A two-dimensional exciton with Rashba coupling in both bands

In effective atomic units, H = ½p² + 1.5(σ_xp_y − σ_yp_x) − 0.75(τ_xp_y − τ_yp_x) − 1/r describes the relative motion at zero total momentum, with Pauli matrices σ and τ for the two carriers and no exchange. Enclose E, the second level with J_z = L_z + (σ_z + τ_z)/2 = 0 and even parity under x → −x combined with σ_xτ_x, in the 2D continuum.

Bounds are rounded outwards (lower ones down, upper ones up), and each ε up to which W ≥ 0 is proved is rounded down. Gaps and percentages come from the printed numbers.

The mirror parity makes the two helicities equal, so the couplings add. Without the attraction, H₀ has in this sector the lowest band ½p² − √((0.75p_y)² + (0.75p_x)²). Its minimum is at |p| = 0.75, where the energy is E₀ = −0.75²/2 = −9/32. Below, a label (m, spin) stands for its normalized projection on the mirror sector, so that m = 0 with ↑↓ has the spinor (|↑↓⟩ + |↓↑⟩)/√2.

Giving 0.235p² to the attraction puts its second level in this sector, n = 3/2, at −(2/9)/0.47. Then the band of H₀ − 0.235p² starts at −0.75²/1.06 = −225/424. Together, E ≥ −1.0035.

To prove E ≥ ε, show that H − ε has at most one negative eigenvalue. For a share t of the kinetic energy, write H − ε = [t(p² + λ²)/2 − 1/r] + W. The bracket is diagonal in the Sturmians, which are Coulomb functions with the common exponent λ and ⟨1/r⟩ = 1. Its entries are tλn − 1, with n = radial nodes + |m| + ½, so only the first few are negative. If W ≥ 0, then W ≥ WP(PWP)⁻¹PW for any projector P (Aronszajn), and with P on a few Sturmians that leaves a finite matrix.

Now P takes all Sturmians with n ≤ N. The upper bound is Rayleigh–Ritz's in the same shells, with its own λ, and both are checked in interval arithmetic.
N | functions | λ | t | lower | upper | gap/binding | seconds, given λ
3/2 | 3 | 1.2 | 0.41 | −0.78 | −0.22 | 1.8 | 0.008
5/2 | 5 | 1.2 | 0.34 | −0.671 | −0.526 | 0.45 | 0.008
9/2 | 9 | 1.2 | 0.29 | −0.6064 | −0.5947 | 0.037 | 0.007
13/2 | 13 | 1.2 | 0.286 | −0.60105 | −0.60038 | 0.0021 | 0.01
19/2 | 19 | 1.2 | 0.286 | −0.6007707 | −0.6007645 | 1.9e-5 | 0.01
27/2 | 27 | 1.2 | 0.28 | −0.6007683293 | −0.6007683197 | 3.0e-8 | 0.008
The binding energy obeys 0.3195183197 ≤ E₀ − E ≤ 0.3195183293, and relative gaps use its lower end. The earlier lower bound falls short of the best upper one by 126% (shared kinetic energy).

At N = 19/2 and λ = 1.2, a small t leaves more Sturmians with tλn < 1, and a large t makes W ≥ 0 fail sooner:
t | 1/(tλ) | W ≥ 0 is proved up to ε = | lower
0.03 | 27.8 | −0.3116 | none found
0.07 | 11.9 | −0.3529 | none found
0.2 | 4.17 | −0.4956 | −0.6007776
0.286 | 2.91 | −0.5999 | −0.6007707
0.57 | 1.46 | −1.0645 | −1.065

The best Ritz function's moments (uncertified) are ⟨1/r⟩ ≈ 0.547, ⟨r⟩ ≈ 2.55, ⟨σ_xp_y − σ_yp_x⟩ ≈ −0.873, ⟨τ_xp_y − τ_yp_x⟩ ≈ −0.873 and ⟨σ·τ⟩ ≈ 1.00. The weights of abs(m) = 0 and 1 are 0.5822 and 0.4178.

Other levels, bounded the same way:
sector | level | lower | upper | level − E ≥ | ≤
J_z = 0, odd mirror parity | 1 | −5.73586 | −5.73585 | −5.13510 | −5.13508
J_z = 1 | 1 | −4.92154 | −4.92152 | −4.32078 | −4.32075
J_z = 2 | 1 | −3.37006 | −3.37005 | −2.76930 | −2.76928
J_z = 0, even mirror parity | 1 | −2.51857 | −2.51856 | −1.91781 | −1.91779

Varying a factor on the coupling:
factor | E₀ | binding at least | at most
0.3 | −0.02531 | 0.24245 | 0.24247
0.7 | −0.1378 | 0.28901 | 0.28902
1 | −9/32 | 0.31951 | 0.31952
1.4 | −0.55125 | 0.35193 | 0.35194